Pair binding on a seven-site piece of the triangular lattice in the repulsive Hubbard model, over a range of U

The sites, with one orbital each, lie on a triangular grid:

 1   2   3   4   5
   6           7

The eight nearest-neighbour bonds are 1–2–3–4–5, 1–6, 2–6, 4–7 and 5–7. The Hamiltonian is H = −t Σ hᵢⱼ + U Σ nᵢ↑nᵢ↓, where hᵢⱼ = Σσ (c†ᵢσ cⱼσ + h.c.) hops along a bond. Here t = 1, so energies are in units of t.

E(N) is the lowest energy of this finite model with N electrons, and Δ = E(12) + E(10) − 2E(11) is negative when a pair binds. What is its sign throughout 4 ≤ U ≤ 12?

Lower bounds are rounded down, and intervals where Δ's sign is proved are rounded inwards. Percentages come from the printed intervals.

The one-electron levels are −2.343, −2, −0.471, 1 (three times) and 1.814, so 11 free electrons leave an open shell, with five in the three orbitals at 1. Values on a grid prove nothing in between, but each E is a minimum of functions linear in U, and so is concave. It therefore lies above the chord through any two lower bounds, between their points, and below the straight line ⟨H(U)⟩ of any one trial state, whose slope is that state's number of doubly occupied sites. The lower bounds below come from verified Cholesky factorizations (the numbers of multiplets are 441 for N = 10, 147 for N = 11 and 49 for N = 12; 0.1 s in all), and the lines from the lowest state at each point, rounded upwards.

U | E(10) ≥ | line above E(10) | E(11) ≥ | line above E(11) | E(12) ≥ | line above E(12)
4 | 6.9360 | −5.2625 + 3.0497U | 11.9155 | −4.2968 + 4.0531U | 16.8712 | −3.3428 + 5.0536U
6 | 13.0079 | −5.1476 + 3.026U | 19.9932 | −4.1761 + 4.0283U | 26.9519 | −3.2297 + 5.0303U
8 | 19.0483 | −5.0772 + 3.0157U | 28.0372 | −4.0995 + 4.0171U | 37.0002 | −3.153 + 5.0192U
12 | 31.0916 | −4.9977 + 3.0075U | 44.0842 | −4.0122 + 4.0081U | 57.0543 | −3.0598 + 5.0096U

The lines above the mean of E(10) and E(12) from U = 8 and 12 meet at U ≈ 9.70225, at a height of 34.8632. The rival chord, under E(11), is at 34.8662 there and clears both ends too, so Δ < 0 on that whole interval. The points were chosen one at a time, each near the middle of a long stretch that was still open. Using every interval's chords and the lines from its two ends, they decide this much:

point added | proved | share of the range left open
4 and 12 | Δ < 0 on (4, 4.37) and (11.18, 12) | 85%
8 | Δ < 0 on (4, 4.54) and (7.03, 12) | 31%
6 | Δ < 0 on (4, 12) | 0%

Repulsion alone thus binds a pair here: at U = 6, two copies of the cluster gain at least 0.0259 (in units of t) by holding 10 and 12 electrons instead of 11 each.